Interstitial ordering on the simple cubic lattice, with V₁, V₂, V₃ and W

The infinite simple cubic lattice consists of the integer points (x, y, z), with metric R² = x² + y² + z². Each site has an occupation n = 0 or 1, and H = Σ V nᵢnⱼ + Σ W nᵢnⱼnₖ, counting each pair once, with couplings labelled by symmetry class. The particles model guest atoms in the large cages of a perovskite framework, ignoring any lower symmetry of the host. W acts on every image of the straight row (0,0,0), (1,0,0), (2,0,0) (3 per site).

class | R² | example | pairs per site
1 | 1 | (0,0,0) to (1,0,0) | 3
2 | 2 | (0,0,0) to (1,1,0) | 6
3 | 3 | (0,0,0) to (1,1,1) | 4

Bound the least energy per site E₀ at each filling θ from 0 to 1, for (V₁, V₂, V₃, W) = (6, −2, −5, 1), (4, −2, 2, 1), (10, 4, 5, −2) and (12, 7, 2, −3).

With spatial averages θ = ⟨n⟩, P = ⟨nᵢnⱼ⟩ and T = ⟨nᵢnⱼnₖ⟩, the energy per site is E = 3V₁P₁ + 6V₂P₂ + 4V₃P₃ + 3WT. An inequality that holds in every state of a small cluster can be averaged over all the cluster's symmetry images. That makes it a linear constraint on these moments in any configuration, periodic or not. Below, a, b, c, … are the values on a cluster's sites, in order, and brackets give the classes of their pairs. Coexisting domains of two structures attain the chord between their points (θ, E). Kanamori's method proves a chord to be E₀ by writing E minus the chord as a sum of nonnegative terms.

For (6, −2, −5, 1), E = 18P₁ − 12P₂ − 20P₃ + 3T. A search of periodic cells suggests these structures, with moments (θ, P₁, P₂, P₃, T):
I: the empty lattice; (0, 0, 0, 0, 0); E = 0
II: particles only at (0,0,0), with periods (1,1,1), (1,−1,1), (−1,1,1) (4-site cell); (1/4, 0, 0, 1/4, 0); E = −5
III: particles only where y + z ≡ 0 mod 2 (2-site cell); (1/2, 1/6, 1/6, 1/2, 1/6); E = −17/2
IV: vacancies only at (0,0,0), with periods (1,1,1), (1,−1,1), (−1,1,1) (4-site cell); (3/4, 1/2, 1/2, 3/4, 1/2); E = −21/2
V: the full lattice; (1, 1, 1, 1, 1); E = −11

On the pair a (0,0,0), b (1,1,1) [in class 3], L₁ = ⟨a(1−b)⟩ = θ − P₃ ≥ 0.
On the right triangle a (0,0,0), b (1,1,0), c (0,0,1) [ac in class 1; ab in 2; bc in 3], the integer N = a−b+c has ⟨N⟩ = θ and ⟨N²⟩ = 3θ + 2P₁ − 2P₂ − 2P₃, so N(N−1) ≥ 0 gives L₂ = θ + P₁ − P₂ − P₃ ≥ 0.
Chord I–II is exact, as E + 20θ = 8L₁ + 12L₂ + 6P₁ + 3T ≥ 0.
On the square a (0,0,0), b (1,0,0), c (0,1,0), d (1,1,0) [ab, ac, bd, cd in 1; ad, bc in 2], N = a+b+c+d has ⟨N⟩ = 4θ and ⟨N²⟩ = 4θ + 8P₁ + 4P₂, so (N−1)(N−2) ≥ 0 gives L₃ = 1 − 4θ + 4P₁ + 2P₂ ≥ 0.
On a (−1,0,0), b (0,0,0), c (1,0,0), d (0,1,1) [bd in 2; ad, cd in 3; abc in T], L₄ = ⟨abc(1−d) + ad(1−b)(1−c) + d(1−a)(1−c) + d(1−a)(1−b)⟩ = 2θ − P₂ − 2P₃ + T ≥ 0.
Chord II–III is exact, as E − (−14θ − 3/2) = 2L₁ + 12L₂ + (3/2)L₃ + 3L₄ ≥ 0.
On the sites of L₃, N = a+b+c+d has ⟨N⟩ = 4θ and ⟨N²⟩ = 4θ + 8P₁ + 4P₂, so (N−2)(N−3) ≥ 0 gives L₅ = 3 − 8θ + 4P₁ + 2P₂ ≥ 0.
Chord III–IV is exact, as E − (−8θ − 9/2) = 2L₁ + 12L₂ + 3L₄ + (3/2)L₅ ≥ 0.
On (0,0,0), (1,0,0) [in class 1], L₆ = ⟨(1−a)(1−b)⟩ = 1 − 2θ + P₁ ≥ 0.
Chord IV–V is exact, as E − (−2θ − 9) = 5L₁ + 9L₂ + 3L₄ + 9L₆ ≥ 0.

So at chemical potential μ the ground state has θ = 1/4 for −20 < μ < −14, θ = 1/2 for −14 < μ < −8 and θ = 3/4 for −8 < μ < −2. A linear program at fixed θ also bounds E₀, starting from the range that the one-site moment leaves each term alone (Fréchet's inequalities). The table gives its bound at the θ of II, III and IV as larger clusters are admitted, and the worst gap there, relative to the 43/8 by which III beats a random arrangement with the same θ, which has E = −25/8.

θ | 1/4 | 1/2 | 3/4 | gap
each term alone (Fréchet) | −8 | −16 | −57/4 | 140%
plus L on ≤ 3 sites | −5 | −10 | −45/4 | 28%
plus L on ≤ 4 sites | −5 | −17/2 | −21/2 | 0

For (4, −2, 2, 1), E = 12P₁ − 12P₂ + 8P₃ + 3T. The candidates are:
I: θ = 0, E = 0
VI: particles only where x + y + z ≡ 0 mod 2 (2-site cell); (1/2, 0, 1/2, 0, 0); E = −6
V: θ = 1, E = 11

Chord I–VI is exact, as E + 12θ = 12L₂ + 20P₃ + 3T ≥ 0.
On the sites of L₁, L₇ = ⟨(1−a)(1−b)⟩ = 1 − 2θ + P₃ ≥ 0.
On a (−1,0,0), b (0,0,0), c (1,0,0), d (0,1,0) [ab, bc in 1; ad, cd in 2; abc in T], ⟨2ac(1−d) + a(1−b)(1−c) + 2d(1−a)(1−c) + c(1−a)(1−b)⟩ = 4θ − 2P₁ − 4P₂ + 2T, so L₈ = 2θ − P₁ − 2P₂ + T ≥ 0.
Chord VI–V is exact, as E − (34θ − 23) = 6L₂ + 9L₆ + 14L₇ + 3L₈ ≥ 0.
So θ = 1/2 for −12 < μ < 34.

For (10, 4, 5, −2), E = 30P₁ + 24P₂ + 20P₃ − 6T. The candidates are:
I: θ = 0, E = 0
VII: particles only at (0,0,0), with periods (2,0,0), (0,2,0), (0,0,2) (8-site cell); (1/8, 0, 0, 0, 0); E = 0
VIII: particles only where 2x + 2y + z ≡ 0 mod 4 (4-site cell); (1/4, 0, 1/12, 0, 0); E = 2
IX: particles only at (0,0,0), (1,1,0), (1,0,1), with periods (2,0,0), (0,2,0), (0,0,2) (8-site cell); (3/8, 0, 1/4, 0, 0); E = 6
VI: θ = 1/2, E = 12
X: vacancies only at (0,0,0), (1,1,0), (1,0,1), with periods (2,0,0), (0,2,0), (0,0,2) (8-site cell); (5/8, 1/4, 1/2, 1/4, 1/4); E = 23
XI: vacancies only at (0,0,0), with periods (1,0,1), (1,0,−1), (0,2,0) (4-site cell); (3/4, 1/2, 7/12, 1/2, 1/2); E = 36
XII: vacancies only at (0,0,0), with periods (2,0,0), (0,2,0), (0,0,2) (8-site cell); (7/8, 3/4, 3/4, 3/4, 3/4); E = 51
V: θ = 1, E = 68

On (0,0,0), (1,0,0), (2,0,0) [ab, bc in class 1; abc in T], ⟨ab(1−c) + bc(1−a)⟩ = 2P₁ − 2T, so L₉ = P₁ − T ≥ 0.
Chord I–VII is exact, as E = 6L₉ + 24P₁ + 24P₂ + 20P₃ ≥ 0.
On the cube a (0,0,0), b (1,0,0), c (0,1,0), d (1,1,0), e (0,0,1), f (1,0,1), g (0,1,1), k (1,1,1) [ab, ac, ae, bd, bf, cd, cg, dk, ef, eg, fk, gk in 1; ad, af, ag, bc, be, bk, ce, ck, df, dg, ek, fg in 2; ak, bg, cf, de in 3], N = a+b+c+d+e+f+g+k has ⟨N⟩ = 8θ and ⟨N²⟩ = 8θ + 24P₁ + 24P₂ + 8P₃, so (N−1)(N−2) ≥ 0 gives L₁₀ = 1 − 8θ + 12P₁ + 12P₂ + 4P₃ ≥ 0.
Chord VII–VIII is exact, as E − (16θ − 2) = 6L₉ + 2L₁₀ + 12P₃ ≥ 0.
On the sites of L₁₀, N = a+b+c+d+e+f+g+k has ⟨N⟩ = 8θ and ⟨N²⟩ = 8θ + 24P₁ + 24P₂ + 8P₃, so (N−2)(N−3) ≥ 0 gives L₁₁ = 3 − 16θ + 12P₁ + 12P₂ + 4P₃ ≥ 0.
Chord VIII–IX is exact, as E − (32θ − 6) = 6L₉ + 2L₁₁ + 12P₃ ≥ 0.
On the octahedron a (0,0,0), b (0,1,0), c (1,1,0), d (0,0,1), e (1,0,1), f (1,1,1) [ab, ad, bc, cf, de, ef in 1; ac, ae, bd, bf, ce, df in 2; af, be, cd in 3], N = a+b+c+d+e+f has ⟨N⟩ = 6θ and ⟨N²⟩ = 6θ + 12P₁ + 12P₂ + 6P₃, so (N−2)(N−3) ≥ 0 gives L₁₂ = 1 − 4θ + 2P₁ + 2P₂ + P₃ ≥ 0.
Chord IX–VI is exact, as E − (48θ − 12) = 6L₉ + 12L₁₂ + 8P₃ ≥ 0.
On the sites of L₁₂, N = a+b+c+d+e+f has ⟨N⟩ = 6θ and ⟨N²⟩ = 6θ + 12P₁ + 12P₂ + 6P₃, so (N−3)(N−4) ≥ 0 gives L₁₃ = 2 − 6θ + 2P₁ + 2P₂ + P₃ ≥ 0.
Chord VI–X is exact, as E − (88θ − 32) = 8L₇ + 6L₉ + 12L₁₃ ≥ 0.
On the sites of L₁₀, N = a+b+c+d+e+f+g+k has ⟨N⟩ = 8θ and ⟨N²⟩ = 8θ + 24P₁ + 24P₂ + 8P₃, so (N−5)(N−6) ≥ 0 gives L₁₄ = 15 − 40θ + 12P₁ + 12P₂ + 4P₃ ≥ 0.
Chord X–XI is exact, as E − (104θ − 42) = 12L₇ + 6L₉ + 2L₁₄ ≥ 0.
On the sites of L₁₀, N = a+b+c+d+e+f+g+k has ⟨N⟩ = 8θ and ⟨N²⟩ = 8θ + 24P₁ + 24P₂ + 8P₃, so (N−6)(N−7) ≥ 0 gives L₁₅ = 21 − 48θ + 12P₁ + 12P₂ + 4P₃ ≥ 0.
Chord XI–XII is exact, as E − (120θ − 54) = 12L₇ + 6L₉ + 2L₁₅ ≥ 0.
On (0,0,0), (1,1,0) [in class 2], L₁₆ = ⟨(1−a)(1−b)⟩ = 1 − 2θ + P₂ ≥ 0.
Chord XII–V is exact, as E − (136θ − 68) = 24L₆ + 20L₇ + 6L₉ + 24L₁₆ ≥ 0.
So θ = 1/8 for 0 < μ < 16, θ = 1/4 for 16 < μ < 32, θ = 3/8 for 32 < μ < 48, θ = 1/2 for 48 < μ < 88, θ = 5/8 for 88 < μ < 104, θ = 3/4 for 104 < μ < 120 and θ = 7/8 for 120 < μ < 136. At θ = 1/2 the linear program's bound, with Fréchet's inequalities always kept, drops from 12 to 9 without L₉. No other single L matters there.

For (12, 7, 2, −3), E = 36P₁ + 42P₂ + 8P₃ − 9T. The candidates are:
I: θ = 0, E = 0
VII: θ = 1/8, E = 0
II: θ = 1/4, E = 2
XIII: particles only at (0,0,0), (0,1,0), (1,0,1), with periods (2,0,0), (0,2,0), (0,0,2) (8-site cell); (3/8, 1/12, 1/12, 1/4, 1/12); E = 31/4
III: θ = 1/2, E = 31/2
XIV: vacancies only at (0,0,0), (1,0,0), (0,1,1), with periods (2,0,0), (0,2,0), (0,0,2) (8-site cell); (5/8, 1/3, 1/3, 1/2, 1/3); E = 27
IV: θ = 3/4, E = 81/2
XII: θ = 7/8, E = 231/4
V: θ = 1, E = 77

Chord I–VII is exact, as E = 9L₉ + 27P₁ + 42P₂ + 8P₃ ≥ 0.
Chord VII–II is exact, as E − (16θ − 2) = 9L₉ + 2L₁₀ + 3P₁ + 18P₂ ≥ 0.
On the regular tetrahedron a (0,0,0), b (1,1,0), c (1,0,1), d (0,1,1) [all pairs in class 2], N = a+b+c+d has ⟨N⟩ = 4θ and ⟨N²⟩ = 4θ + 12P₂, so (N−1)(N−2) ≥ 0 gives L₁₇ = 1 − 4θ + 6P₂ ≥ 0.
Chord II–XIII is exact, as E − (46θ − 19/2) = (3/4)L₃ + 9L₉ + 2L₁₁ + (11/4)L₁₇ ≥ 0.
On the sites of L₁₀, N = a+b+c+d+e+f+g+k has ⟨N⟩ = 8θ and ⟨N²⟩ = 8θ + 24P₁ + 24P₂ + 8P₃, so (N−3)(N−4) ≥ 0 gives L₁₈ = 3 − 12θ + 6P₁ + 6P₂ + 2P₃ ≥ 0.
Chord XIII–III is exact, as E − (62θ − 31/2) = (3/4)L₃ + 9L₉ + (11/4)L₁₇ + 4L₁₈ ≥ 0.
On the sites of L₁₇, N = a+b+c+d has ⟨N⟩ = 4θ and ⟨N²⟩ = 4θ + 12P₂, so (N−2)(N−3) ≥ 0 gives L₁₉ = 3 − 8θ + 6P₂ ≥ 0.
On the sites of L₁₀, N = a+b+c+d+e+f+g+k has ⟨N⟩ = 8θ and ⟨N²⟩ = 8θ + 24P₁ + 24P₂ + 8P₃, so (N−4)(N−5) ≥ 0 gives L₂₀ = 5 − 16θ + 6P₁ + 6P₂ + 2P₃ ≥ 0.
Chord III–XIV is exact, as E − (92θ − 61/2) = (3/4)L₅ + 9L₉ + (11/4)L₁₉ + 4L₂₀ ≥ 0.
Chord XIV–IV is exact, as E − (108θ − 81/2) = (3/4)L₅ + 9L₉ + 2L₁₄ + (11/4)L₁₉ ≥ 0.
Chord IV–XII is exact, as E − (138θ − 63) = 3L₆ + 9L₉ + 2L₁₅ + 18L₁₆ ≥ 0.
Chord XII–V is exact, as E − (154θ − 77) = 27L₆ + 8L₇ + 9L₉ + 42L₁₆ ≥ 0.
So θ = 1/8 for 0 < μ < 16, θ = 1/4 for 16 < μ < 46, θ = 3/8 for 46 < μ < 62, θ = 1/2 for 62 < μ < 92, θ = 5/8 for 92 < μ < 108, θ = 3/4 for 108 < μ < 138 and θ = 7/8 for 138 < μ < 154. At θ = 1/2 the linear program's bound drops from 31/2 to 25/2 without L₉. No other single L matters there.

The searches whose results were kept took 2 s.